Raising a lower bound a few Pauli strings at a time: one Si–Cl σ bond and two Si–H σ bonds of dichlorosilane with its Si–H5 bond stretched to 2.95 Å

Dichlorosilane (Cl₂H₂Si, SMILES Cl[SiH2]Cl, with its heavy atoms numbered from the left), with its Si–H5 bond stretched from 1.45 to 2.95 Å. Bond lengths in Å: Cl1–Si 2.01; Si–H4 1.46. We keep 6 electrons in 6 atom-centred combinations of RHF/def2-SVP orbitals, and freeze the other 44. They are 1 = sp(Cl1→Si), 2 = sp(Si→Cl1), 3 = sp(Si→H4), 4 = s(H4), 5 = sp(Si→H5), 6 = s(H5).

We keep only the states in which each of the orbital pairs (1, 2), (3, 4) and (5, 6) holds one up and one down electron. Each electron is then a qubit, which is 0 in the first orbital of its pair and 1 in the second. Qubits 1, 2 and 3 are the pairs' up electrons, and 4, 5 and 6 their down electrons. Leaving out states can only raise the energy, so a lower bound for these qubits is not one for the whole active space. In Pauli strings, with rounded coefficients in millihartree and without its constant or any very small terms, H is defined as the average of this sum and its image under the exchange of qubits 1 ↔ 4, 2 ↔ 5 and 3 ↔ 6:
−679 X1 − 367 Z1 − 642 X2 + 52 Z2 − 142 X3 + 64 Z3 − 2 X1X2 + 12 X1Z2 − 7 Z1X2 − 3 Z1Z2 − 2 X1X3 + 11 X1Z3 − 18 Z1Z3 + 20 X1X4 + 2 X1Z4 + 95 Z1Z4 − 3 X1X5 + 7 X1Z5 − 5 Z1X5 − 20 Z1Z5 + 6 X1Z6 − 33 Z1Z6 + 2 X2Z3 + 19 Z2Z3 + 15 X2X5 + 8 X2Z5 + 116 Z2Z5 − 4 Z2X6 + 32 Z2Z6 + 6 X3X6 + 134 Z3Z6

E₀ is the lowest eigenvalue of this H. Its energy is linear in the moments, the expectation values of Pauli strings. As H is real, we can take the state to be real, so that strings with an odd number of Y's have moment zero. We also average the state over the exchange, so that a string and its image have the same moment. Minimizing ⟨H⟩ over all values of the moments that meet a chosen set of necessary conditions is a semidefinite program, and gives a lower bound (the moment or sum-of-squares hierarchy, or bootstrap).

The conditions that we impose are:
- Box bounds: every moment is within ±1.
- The square O†O has ⟨O†O⟩ ≥ 0 for every real combination O of the operators in a chosen basis, so that their moment matrix ⟨A†B⟩ is positive semidefinite. The basis can hold 1 and any string on one or two qubits, times i if it has an odd number of Y's. Products follow from X² = Y² = Z² = 1, XY = iZ, YZ = iX and ZX = iY. A moment enters the program when it first appears in H or in a condition, so a larger basis can bring new unknowns. So we test a candidate on the known part of its matrix, leaving out the operators whose products with it are new moments.

This H is small enough to diagonalize, so we do that first. To make a trial state, we take the main kets of the exact lowest state, and optimize and round their amplitudes. This trial state, which we don't normalize, gives an upper bound. Its kets give the qubits in order, with Z = 1 on 0 and Z = −1 on 1.
ψ = 50|011000⟩ + 50|000011⟩ + 48|001010⟩ + 48|010001⟩ + 44|011010⟩ + 44|010011⟩ + 38|001000⟩ + 38|000001⟩ + 36|011100⟩ + 36|100011⟩ + 34|111000⟩ + 34|001110⟩ + 34|110001⟩ + 34|000111⟩ + 33|101010⟩ + 33|010101⟩ + 32|011110⟩ + 32|110011⟩ + 31|111010⟩ + 31|010111⟩ + 26|001100⟩ + 26|100001⟩ + 25|101000⟩ + 25|011001⟩ + 25|000101⟩ + 25|001011⟩ + 22|011011⟩ + 21|001001⟩ + 19|111100⟩ + 19|011101⟩ + 19|101011⟩ + 19|100111⟩ + 18|010000⟩ + 18|000010⟩ + 18|101110⟩ + 18|111001⟩ + 18|110101⟩ + 18|001111⟩ + 17|010010⟩ + 17|111110⟩ + 17|110111⟩ + 16|111011⟩ + 16|011111⟩ + 15|101001⟩ + 15|001101⟩ + 13|000000⟩ + 13|101100⟩ + 13|100101⟩ + 12|110000⟩ + 12|010100⟩ + 12|100010⟩ + 12|000110⟩ + 11|110010⟩ + 11|010110⟩ + 11|111101⟩ + 11|101111⟩ + 9|111111⟩ + 8|100000⟩ + 8|000100⟩ + 8|101101⟩ + 6|110110⟩ + 5|110100⟩ + 5|100110⟩
Its energy is U ≈ −1581.501. By the gap we mean U minus the lower bound, and by a gain or loss a rise or fall of the lower bound. We also use E₀ to judge our progress and decide when to stop.

We start with these operators in the basis:
Basis: 1
The bound is then −2528.

At each step we look for single operators or small groups that would rule out the current minimizer, and shortlist them, mainly by cheap estimates that use ψ. We try each candidate by solving again, and keep the one that raises the bound most per operator. Those that we show or work through are picked afterwards: the winner, and a sample that favours large gains and violations. Choices are made before rounding, and ties or very near ties are broken arbitrarily. Gains, losses and computed bounds follow from the rounded gaps, so a very small gain or loss shows as zero. Moments, matrix entries, weights and other diagnostics are each rounded from unrounded values, so they can disagree in the last digits, or show as zero when small. Numbers are computed in floating point unless they are called proved. Proved bounds are rounded outwards, and the windows between them come from the printed numbers. By the minimizer we mean the optimal moments, taken near their analytic centre if they aren't unique.

The dual solution is a certificate: it writes ⟨H⟩ as the bound plus nonnegative terms, such as weighted squares. A term's slack is its value in ψ, so the slacks add up to the gap and show where the bound, or ψ, falls short. In a tight certificate, an operator's square can therefore have a large weight only if the operator nearly annihilates ψ. A certificate's split into squares isn't unique, so squares that we quote in different places can come from different splits. In tables, O combines the new operators, and perhaps some already in the basis, so that its square has a negative average at the minimizer.

Step 1. The gap is 946. We try 12 candidates, and show 6.
The off-diagonal moments that lower the minimizer's energy most, relative to ψ, are ⟨X1⟩ = 1 (0.91 in ψ; coefficient −679 in ⟨H⟩, counting every term with this moment), ⟨X3⟩ = 1 (0.73 in ψ; coefficient −142 in ⟨H⟩) and ⟨X1X4⟩ = −1 (0.81 in ψ; coefficient 20 in ⟨H⟩).
add | O | ⟨O†O⟩ | in ψ | gain
X1, iY1 | X1 + 0.7 iY1 − 0.7 | −0.82 | 0.14 | 274
iY1, Z1 | Z1 − 0.7 iY1 − 0.7 | −0.82 | 0.14 | 274
Z2, Z3, Z6 | Z2 + Z3 + Z6 + 1 | −8.0 | 2.3 | 113
Z2, Z2Z3, Z2Z6 | Z2 + Z2Z3 + Z2Z6 + 1 | −8.0 | 2.3 | 113
Z3, Z5, Z6 | Z3 + Z5 + Z6 + 1 | −8.0 | 2.3 | 113
Z5, Z1Z5, Z5Z6 | Z5 − Z1Z5 + Z5Z6 + 1 | −8.0 | 3.0 | 142
We keep X1 and iY1. To see why X1 and the constant go together, note that X1|100011⟩ = |000011⟩. These kets have amplitudes 36 and 50 in ψ, so they cancel in X1 − 0.72. Its square averages to 0.21 in ψ, against 1.0 for X1 alone. The new certificate has X1 in the square of X1 + 0.48 iY1 − 0.88, with weight 386, and its cross terms with X1 supply all of the coefficient −679 of ⟨X1⟩ in ⟨H⟩.

Step 2. The gap is 672. We try 30 candidates, and show 7.
Terms with most slack, taking at most one from each block: 95(1 + ⟨Z1Z4⟩) has 102; 116(1 + ⟨Z2Z5⟩) has 95.
Off the diagonal, the energy is lowered most by ⟨X3⟩ = 1 (0.73 in ψ; coefficient −142 in ⟨H⟩), ⟨X1X4⟩ = −1 (0.81 in ψ; coefficient 20 in ⟨H⟩) and ⟨X2X5⟩ = −1 (0.99 in ψ; coefficient 15 in ⟨H⟩).
The minimizer has ⟨Z1Z5⟩ = 1 (−0.02 in ψ) and ⟨X1Z5⟩ = −1 (−0.07 in ψ; coefficient 7 in ⟨H⟩). For O = Z1Z5 + 0.7 iY1 − 0.7,
⟨O†O⟩ = 1.98 + 1.4⟨X1Z5⟩ − 1.4⟨Z1Z5⟩ = 1.98 − 1.40 − 1.40 = −0.82, against 1.9 in ψ.
Adding Z1Z5 would constrain ⟨Z1Z5⟩ and ⟨X1Z5⟩, whose box-bound terms have slack 20 + 6 = 26. It gains 23.
Other candidates:
add | O | ⟨O†O⟩ | in ψ | gain
Z2, Z3, Z6 | Z2 + Z3 + Z6 + 1 | −8.0 | 2.3 | 131
Z1X2 | Z1X2 − 0.7 iY1 − 0.7 | −0.82 | 0.18 | 4
iY1Z3 | iY1Z3 + 0.8 X1 + 0.8 iY1 | −1.5 | 1.7 | 26
X1X4 | X1 − X1X4 − 1 | −2.5 | 1.0 | 34
X1Z4 | X1Z4 − 0.9 X1 + 1.1 | −1.8 | 1.4 | 33
iY1Z4 | X1 − iY1Z4 + 0.7 iY1 | −0.84 | 1.5 | 107
We keep iY1Z4.

Step 3. The gap is 565. We try 30 candidates, and show 8.
The minimizer has ⟨Z1X5⟩ = 1 (0.40 in ψ; coefficient −5 in ⟨H⟩) and ⟨X1X5⟩ = 1. For O = Z1X5 − 0.7 iY1 − 0.7,
⟨O†O⟩ = 1.98 − 1.4⟨X1X5⟩ − 1.4⟨Z1X5⟩ = 1.98 − 1.40 − 1.40 = −0.82, against 0.18 in ψ.
Adding Z1X5 would bring in the new moment ⟨Z1X2X4⟩, and constrain ⟨Z1X5⟩, whose box-bound term has slack 3. It gains 4.
Other candidates:
add | O | ⟨O†O⟩ | in ψ | gain
X4 | X1 + X4 − 1 | −2.7 | 1.0 | 36
Z4 | X1 + 0.8 Z4 − 0.8 | −1.3 | 1.0 | 3
X1X2, X1X4, X1X5 | X1X2 − X1X4 + X1X5 − 1 | −8.0 | 0.52 | 74
iY1Z3 | iY1Z3 + 0.8 X1 + 0.8 iY1 | −1.4 | 1.7 | 62
X1X4 | X1 − X1X4 − 1 | −2.7 | 1.0 | 37
iY1Z5 | iY1Z5 + 0.8 X1 + 0.8 iY1 | −1.4 | 1.7 | 32
iY1Z6 | iY1Z6 + 0.8 X1 + 0.8 iY1 | −1.4 | 1.7 | 68
We keep iY1Z6.

Step 4. The gap is 497. We try 30 candidates, and show 10.
Terms with most slack: 116(1 + ⟨Z2Z5⟩) has 95; 52(1 + ⟨Z2⟩) has 48.
(a) The minimizer has ⟨Z2Z3⟩ = −1 (0.02 in ψ), ⟨Z2⟩ = −1 (−0.07 in ψ) and ⟨Z3⟩ = −0.96 (−0.07 in ψ). For O = iY1 + iY1Z5 + iY1Z6,
⟨O†O⟩ = 3 + 2⟨Z2⟩ + 2⟨Z3⟩ + 2⟨Z2Z3⟩ = 3.00 − 2.00 − 1.92 − 2.00 = −2.92, against 2.8 in ψ.
Adding iY1Z5 would constrain ⟨Z2⟩, ⟨Z1Z5⟩, ⟨Z2Z3⟩ and ⟨Z1Z2⟩, whose box-bound terms have slack 48 + 20 + 19 + 3 = 90. It gains 66.
(b) The minimizer has ⟨Z2Z6⟩ = −1 (−0.02 in ψ). For O = iY1 + iY1Z2 + iY1Z6,
⟨O†O⟩ = 3 + 2⟨Z2⟩ + 2⟨Z3⟩ + 2⟨Z2Z6⟩ = 3.00 − 2.00 − 1.92 − 2.00 = −2.92, against 2.7 in ψ.
Adding iY1Z2 would constrain ⟨Z2⟩, ⟨Z2Z6⟩, ⟨Z1Z5⟩ and ⟨Z1Z2⟩, whose box-bound terms have slack 48 + 31 + 20 + 3 = 102. It gains 83.
Gains from other candidates: X4 → 37; Z4 → 3; X1Z2 → 5; X1Z2, X1Z5 and X1Z6 → 131; iY1X4 → 3; iZ1Y4 → 3; Z1Z5 → 25; X1X6 → 8.
We keep iY1Z2.

Step 5. The gap is 414. We try 29 candidates, and show 7.
(a) The minimizer has ⟨Z3⟩ = −0.90 (−0.07 in ψ) and ⟨Z3Z6⟩ = −1. For O = iY1 + iY1Z3 + iY1Z6,
⟨O†O⟩ = 3 + 4⟨Z3⟩ + 2⟨Z3Z6⟩ = 3.00 − 3.60 − 2.00 = −2.60, against 1.4 in ψ.
Adding iY1Z3 would constrain ⟨Z3Z6⟩ and ⟨Z2Z3⟩, whose box-bound terms have slack 45 + 19 = 64. It gains 41.
(b) The minimizer has ⟨X1X4⟩ = −1 (0.81 in ψ; coefficient 20 in ⟨H⟩) and ⟨X1⟩ = 0.93. For O = X1 − X1X4 − 1,
⟨O†O⟩ = 3 − 4⟨X1⟩ + 2⟨X1X4⟩ = 3.00 − 3.72 − 2.00 = −2.72, against 1.0 in ψ.
Adding X1X4 would bring in the new moments ⟨X1Z3Z4⟩ and ⟨Z1Z2X4⟩, and constrain ⟨X1X4⟩ and ⟨X1Z4⟩, whose box-bound terms have slack 36 + 3 = 39. It gains 38.
Gains from other candidates: Z1, iY1Z3 and iY1Z5 → 108; X1Z2 → 6; X1Z4 → 3; iY1X5 → 12; iY1X6 → 19.
We keep iY1Z3. The new certificate has iY1Z3 in the square of iY1Z6 + 0.96 iY1Z3 + 0.15 iY1 + 0.14 iY1Z2 + …, with weight 70.

Step 6. The gap is 373. We try 30 candidates, and show 6.
Off the diagonal, the energy is lowered most by ⟨X3⟩ = 1 (0.73 in ψ; coefficient −142 in ⟨H⟩), ⟨X1X4⟩ = −1 (0.81 in ψ; coefficient 20 in ⟨H⟩), ⟨X2X5⟩ = −1 (0.99 in ψ; coefficient 15 in ⟨H⟩) and ⟨X2⟩ = 1 (0.979 in ψ; coefficient −642 in ⟨H⟩).
The minimizer has ⟨Z3Z6⟩ = −1 (−0.66 in ψ) and ⟨X3⟩ = 1 (0.73 in ψ; coefficient −142 in ⟨H⟩). For O = iY1Z3 + 0.7 Y1Y3 + 0.7 iY1Z6,
⟨O†O⟩ = 1.98 − 1.4⟨X3⟩ + 1.4⟨Z3Z6⟩ = 1.98 − 1.40 − 1.40 = −0.82, against 0.029 in ψ.
Adding Y1Y3 would bring in the new moment ⟨Y1Y3⟩, and constrain ⟨X3⟩, whose box-bound term has slack 38. It gains 79.
Other candidates:
add | O | ⟨O†O⟩ | in ψ | gain
Z1 | Z1 + iY1Z3 + iY1Z6 | −3.0 | 1.4 | 21
X4, Z6 | X1 + X4 + Z6 | −3.0 | 4.4 | 50
iY1X4 | iY1Z3 + iY1X4 + iY1Z6 | −3.0 | 1.4 | 20
iY1X5 | iY1X5 + 0.7 iY1Z2 + 0.6 iY1Z6 − 0.5 iY1Z4 | −1.7 | 1.5 | 11
Y1Y6 | iY1Z6 + 0.7 iY1Z3 + 0.7 Y1Y6 | −0.82 | 0.029 | 83
We keep Y1Y6.

Step 7. The gap is 290.3. We try 31 candidates, and show 6.
Terms with most slack: 116(1 + ⟨Z2Z5⟩) has 95; the square of iY1Z2 + 0.96 iY1 + 0.42 iY1Z6 − 0.38 iY1Z4 + … with weight 23 has 41.
add | O | ⟨O†O⟩ | in ψ | gain
Z1 | Z1 + 0.9 iY1Z3 + 0.9 iY1Z6 | −2.1 | 1.3 | 20.3
iY2, Z2, Z5 | Z2 + 0.9 X1 + 0.9 Z5 − 0.5 iY2 | −3.4 | 1.3 | 149.6
X4 | X1 + X4 − 1 | −2.7 | 1.0 | 36.8
X4, Z6 | X1 + X4 + Z6 | −3.0 | 4.4 | 49.3
iY1X4 | iY1X4 + 0.9 iY1Z3 + 0.9 iY1Z6 | −2.1 | 1.3 | 19.5
Z1Z6 | Z1Z6 + 0.7 iY1 − 0.7 iY1Z6 | −0.71 | 0.68 | 5.3
We keep iY2, Z2 and Z5. Note that iY2|010011⟩ = Z2|000011⟩. These kets have amplitudes 44 and 50 in ψ, so they cancel in iY2 − 0.88 Z2. Its square averages to 0.051 in ψ, against 1.0 for iY2 alone. The new certificate has iY2 in the square of Z2 − 0.98 iY2 + 0.18 Z5 + 0.06 + …, with weight 327, and its cross terms with iY2 supply all of the coefficient −642 of ⟨X2⟩ in ⟨H⟩.

Step 8. The gap is 140.7. We try 30 candidates, and show 9.
Off the diagonal, the energy is lowered most by ⟨X1X4⟩ = −1 (0.81 in ψ; coefficient 20 in ⟨H⟩), ⟨X2X5⟩ = −1 (0.99 in ψ; coefficient 15 in ⟨H⟩) and ⟨X3X6⟩ = −1 (0.98 in ψ; coefficient 6 in ⟨H⟩).
add | O | ⟨O†O⟩ | in ψ | gain
Z1 | Z1 + 0.9 iY1Z3 + 0.9 iY1Z6 | −2.1 | 1.3 | 30.3
Z3 | X1 + 0.7 Z3 − 0.7 | −0.63 | 0.70 | 10.4
X4 | X1 + X4 − 1 | −2.7 | 1.0 | 36.6
X4, Z6 | X1 + X4 + Z6 | −3.0 | 4.4 | 48.3
iZ1Y2 | iZ1Y2 − 0.7 Z2 − 0.7 iY1Z2 | −0.82 | 0.18 | 6.2
X1X4 | X1 − X1X4 − 1 | −2.7 | 1.0 | 36.7
X1Z5 | X1Z5 + 0.7 iY1 − 0.7 Z5 | −0.55 | 0.73 | 8.8
iY1X5 | iY1Z2 − iY1Z4 + iY1X5 | −2.8 | 2.1 | 16.4
iY2Z5 | Z2 − 0.7 iY2 + 0.7 iY2Z5 | −0.73 | 0.56 | 7.4
We keep X1X4. Note that X1X4|011100⟩ = X1|011000⟩. These kets have amplitudes 36 and 50 in ψ, so they cancel in X1X4 − 0.72 X1. Its square averages to 0.21 in ψ, against 1.0 for X1X4 alone. The new certificate has X1X4 in the square of X1 − 0.48 X1X4 + 0.06 iY1 − 0.6 + …, with weight 35, and its cross terms with X1X4 supply all of the coefficient 20 of ⟨X1X4⟩ in ⟨H⟩.

Step 9. The gap is 104.0. We try 29 candidates, and show 9.
(a) The minimizer has ⟨X2X5⟩ = −1 (0.99 in ψ; coefficient 15 in ⟨H⟩) and ⟨X2⟩ = 0.98. For O = iY2 − Z2 + Z2X5,
⟨O†O⟩ = 3 − 4⟨X2⟩ + 2⟨X2X5⟩ = 3.00 − 3.92 − 2.00 = −2.92, against 1.1 in ψ.
Adding Z2X5 would bring in the new moments ⟨X1Z2X5⟩, ⟨X1X2X4Z5⟩ and ⟨Y1Z2X5Y6⟩, and constrain ⟨X2X5⟩ and ⟨X2Z5⟩, whose box-bound terms have slack 30 + 7 = 37. It gains 36.3.
(b) The minimizer has ⟨X1Z3⟩ = −1 (−0.06 in ψ; coefficient 11 in ⟨H⟩), ⟨X1Z6⟩ = −1 (−0.07 in ψ; coefficient 6 in ⟨H⟩), ⟨X1⟩ = 0.91, ⟨Z3⟩ = −0.07 and ⟨X1X4⟩ = 0.65. For O = X1Z3 − 0.9 X1 + 0.8 X1X4 + 0.8,
⟨O†O⟩ = 3.09 − 1.8⟨Z3⟩ + 1.6⟨X1Z6⟩ + 1.6⟨X1Z3⟩ − 2.88⟨X1⟩ + 1.28⟨X1X4⟩ = 3.09 + 0.13 − 1.60 − 1.60 − 2.62 + 0.83 = −1.77, against 1.4 in ψ.
Adding X1Z3 would bring in 5 new moments, and constrain ⟨X1Z3⟩ and ⟨X1Z6⟩, whose box-bound terms have slack 10 + 6 = 16. It gains 14.8.
Gains from other candidates: Z1 → 30.1; Z1, X2 and X5 → 74.2; iY1X2 and iY1X5 → 45.5; Y1Y2 → 13.6; Z1X2 → 7.0; Z1Z2 → 6.1; iY1X5 → 16.2.
We keep Z2X5. Note that Z2X5|011010⟩ = Z2|011000⟩. These kets have amplitudes 44 and 50 in ψ, so they cancel in Z2X5 − 0.88 Z2. Its square averages to 0.051 in ψ, against 1.0 for Z2X5 alone. The new certificate has Z2X5 in the square of Z2 − 0.86 Z2X5 + 0.16 Z5 − 0.14 iY2 + …, with weight 61, and its cross terms with Z2X5 supply all of the coefficient 15 of ⟨X2X5⟩ in ⟨H⟩.

Step 10. The gap is 67.7. We try 30 candidates, and show 10.
Terms with most slack: the square of iY1Z6 − 0.72 iY1Z4 + 0.7 Y1Y6 + 0.67 iY1 + … with weight 24 has 18; 6.0(1 + ⟨X3X6⟩) has 12; 11(1 + ⟨X1Z3⟩) has 10.
(a) The minimizer has ⟨X1Z3⟩ = −1 (−0.06 in ψ; coefficient 11 in ⟨H⟩), ⟨X1Z6⟩ = −1 (−0.07 in ψ; coefficient 6 in ⟨H⟩) and ⟨Z3Z6⟩ = −0.69. For O = iY1X4 + 0.9 iY1Z3 + 0.9 iY1Z6,
⟨O†O⟩ = 2.62 + 1.8⟨X1Z6⟩ + 1.8⟨X1Z3⟩ + 1.62⟨Z3Z6⟩ = 2.62 − 1.80 − 1.80 − 1.12 = −2.10, against 1.3 in ψ.
Adding iY1X4 would bring in the new moment ⟨Y1Y2X4⟩, and constrain ⟨X1Z3⟩ and ⟨X1Z6⟩, whose box-bound terms have slack 10 + 6 = 16. It gains 24.0.
(b) For O = Z1 + 0.9 iY1Z3 + 0.9 iY1Z6,
⟨O†O⟩ = 2.62 + 1.8⟨X1Z3⟩ + 1.8⟨X1Z6⟩ + 1.62⟨Z3Z6⟩ = 2.62 − 1.80 − 1.80 − 1.12 = −2.10, against 1.3 in ψ.
Adding Z1 would bring in the new moment ⟨Z1Z2X5⟩, and constrain ⟨X1Z3⟩ and ⟨X1Z6⟩, whose box-bound terms have slack 10 + 6 = 16. It gains 30.1.
Gains from other candidates: Z3 → 10.5; iX1Y2 → 6.9; Y1Y2 → 13.6; Y1Y4 → 15.4; iX1Y5 and iY1Z5 → 17.5; X1Z5 → 10.2; iY1X5 → 9.8; X1Z6, Z3Z6 and X4Z6 → 14.4.
We keep Z1. Note that Z1|100011⟩ = iY1|000011⟩. These kets have amplitudes 36 and 50 in ψ, so they cancel in Z1 − 0.72 iY1. Its square averages to 0.21 in ψ, against 1.0 for Z1 alone. The new certificate has Z1 in the square of Z1 − 0.87 iY1 − 0.13 Z5 − 0.46 + …, with weight 65, and its cross terms with Z1 supply −113 of the coefficient −679 of ⟨X1⟩ in ⟨H⟩.

Step 11. The gap is 37.6. We try 30 candidates, and show 8.
Terms with most slack: 6.0(1 + ⟨X3X6⟩) has 12; the square of iY1Z6 + 0.98 X1 + 0.94 iY1 − 0.71 + … with weight 71 has 6.
Off the diagonal, the energy is lowered most by ⟨X3X6⟩ = −1 (0.98 in ψ; coefficient 6 in ⟨H⟩), ⟨Z2X6⟩ = 1 (−0.05 in ψ; coefficient −4 in ⟨H⟩), ⟨Z1X2⟩ = 1 (0.40 in ψ; coefficient −7 in ⟨H⟩) and ⟨Z1X5⟩ = 1 (0.40 in ψ; coefficient −5 in ⟨H⟩).
add | O | ⟨O†O⟩ | in ψ | gain
X5 | X5 − 0.7 X1 − 0.7 Z1 | −0.82 | 0.18 | 4.3
X1X2 | X1X2 + 0.7 iY1 − 0.7 | −0.82 | 0.18 | 5.5
iY1X2 | iY1X2 + 0.6 X1 + 0.6 iY1Z3 − 0.6 iY1Z4 | −1.5 | 1.1 | 8.8
Z1Z2 | Z1Z2 − 0.7 iY2 − 0.7 iY1Z2 | −0.69 | 0.15 | 7.0
X1X5 | X1X5 + 0.7 iY1 − 0.7 | −0.82 | 0.18 | 4.3
iY1X5 | iY1X5 + 0.6 X1 − 0.6 iY1Z4 + 0.6 iY1Z6 | −1.5 | 1.1 | 8.9
X3Z5 | X3Z5 − 0.6 Z5 − 0.9 | −0.51 | 1.3 | 2.8
X5X6 | Z2X5 − 0.7 iY2 − 0.7 X5X6 | −0.79 | 0.67 | 3.1
We keep iY1X5.

Step 12. The gap is 28.74. We try 31 candidates, and show 8.
add | O | ⟨O†O⟩ | in ψ | gain
X3 | X3 − 0.7 X1 − 0.7 Z5 | −0.90 | 1.1 | 2.02
X5 | Z2 + X5 − Z2X5 − 1 | −0.37 | 0.023 | 1.52
X6 | Z2 − 0.7 iY2 − 0.7 X6 | −0.79 | 0.69 | 3.69
X1X2 | X1X2 + 0.5 iY1 − 0.9 | −0.27 | 0.065 | 1.62
Y1Y4 | iY1Z4 + 0.9 Y1Y4 − 0.5 iY1X5 | −0.10 | 0.030 | 3.17
X2X6 | iY2 − 0.7 Z2X5 + 0.7 X2X6 | −0.79 | 0.67 | 3.29
X4X5, X5X6 | X5X6 − 0.7 Z2X5 − 0.7 X4X5 | −0.90 | 1.1 | 4.72
X5X6 | Z2X5 − 0.7 iY2 − 0.7 X5X6 | −0.79 | 0.67 | 3.18
We keep X6.

Steps 13 to 15, showing only what we keep:
step | gap | add | O | ⟨O†O⟩ | in ψ | gain
13 | 25.05 | X3 | X3 − 0.9 X1 + 0.9 X6 | −1.9 | 2.1 | 6.22
14 | 18.83 | Z3Z6 | X3 + X6 − Z3Z6 − 1.6 | −1.3 | 0.73 | 5.89
15 | 12.94 | Y1Y4 | iY1Z4 − 0.9 iY1X5 + 0.8 Y1Y4 + 0.5 iY1 | −0.18 | 0.056 | 3.23

With 18 operators added, the bound is −1591.21 and the gap is 9.71. We stop here to keep the program small.

Putting every allowed operator into the basis would leave a gap of 1.317.

A cheaper search takes the candidate with the highest score per operator at each step, without trying the others. Let −v be the lowest eigenvalue that the candidate's block would have at the minimizer, and s the average in ψ of that eigenvector's square. From the same start, each score picks up to 13 operators, and stops sooner if it finds no candidate that fits. These are its picks, and the gap after each:
By the violation v: Z1, Z2 and Z3 → 866; X4 → 862; Z5 → 763; Z6 → 683; X2 → 672; X5 → 642; X1 → 355; X3 → 350; X6 → 338; iY1Z4 → 228.7; iZ5Y6 → 214.5.
By the relative violation v/(v + s): X1 and iY1 → 672; Z1X5 → 669; X1X2 → 665; X1X5 → 635; X1X4 → 598; Z1Z4 → 490; iZ1Y4 → 487; Z1Z6 → 442; Z1Z3 → 417; iZ1Y3 → 336; Z1 → 275.6; Z1Z5 → 148.9.
By their product v²/(v + s): Z2, Z3 and Z6 → 833; Z1 and Z4 → 561; X4 → 447; X2 → 412; X1 → 361; X5 → 325; Z2X6 → 302; Z2X3 → 289.8; iY2Z5 → 183.4; Z3X6 → 132.2.
The search above left 37.6 after 13 operators.

The sum-of-squares certificate for the conditions that we chose, rounded to rational numbers and verified in exact arithmetic, proves E₀ ≥ −1591.22. These are some of its main squares:
weight | operator | slack
328 | Z2 − 0.84 iY2 + 0.18 Z5 − 0.14 Z2X5 + … | 0.9
243 | iY1 − 0.73 Z1 − 0.49 iY1Z4 − 0.44 Y1Y4 + … | 1.2
84 | iY1Z6 + 0.65 Y1Y6 + 0.62 iY1Z3 + 0.22 Z1 + … | 4.9
63 | iY1Z4 + 0.88 Y1Y4 − 0.48 Z1 + 0.25 + … | 0.3
54 | X1 + 0.35 Z1 − 0.11 X1X4 − 0.94 + … | 0.5
32 | Z2X5 − 0.98 iY2 − 0.03 Z1 + 0.2 + … | 0.6

With the trial state, we have proved −1591.22 ≤ E₀ ≤ −1581.50, a window of 9.72. Our earlier diagonalization gave E₀ ≈ −1582.82, so the lower bound is off by 8.40 and the upper by 1.32.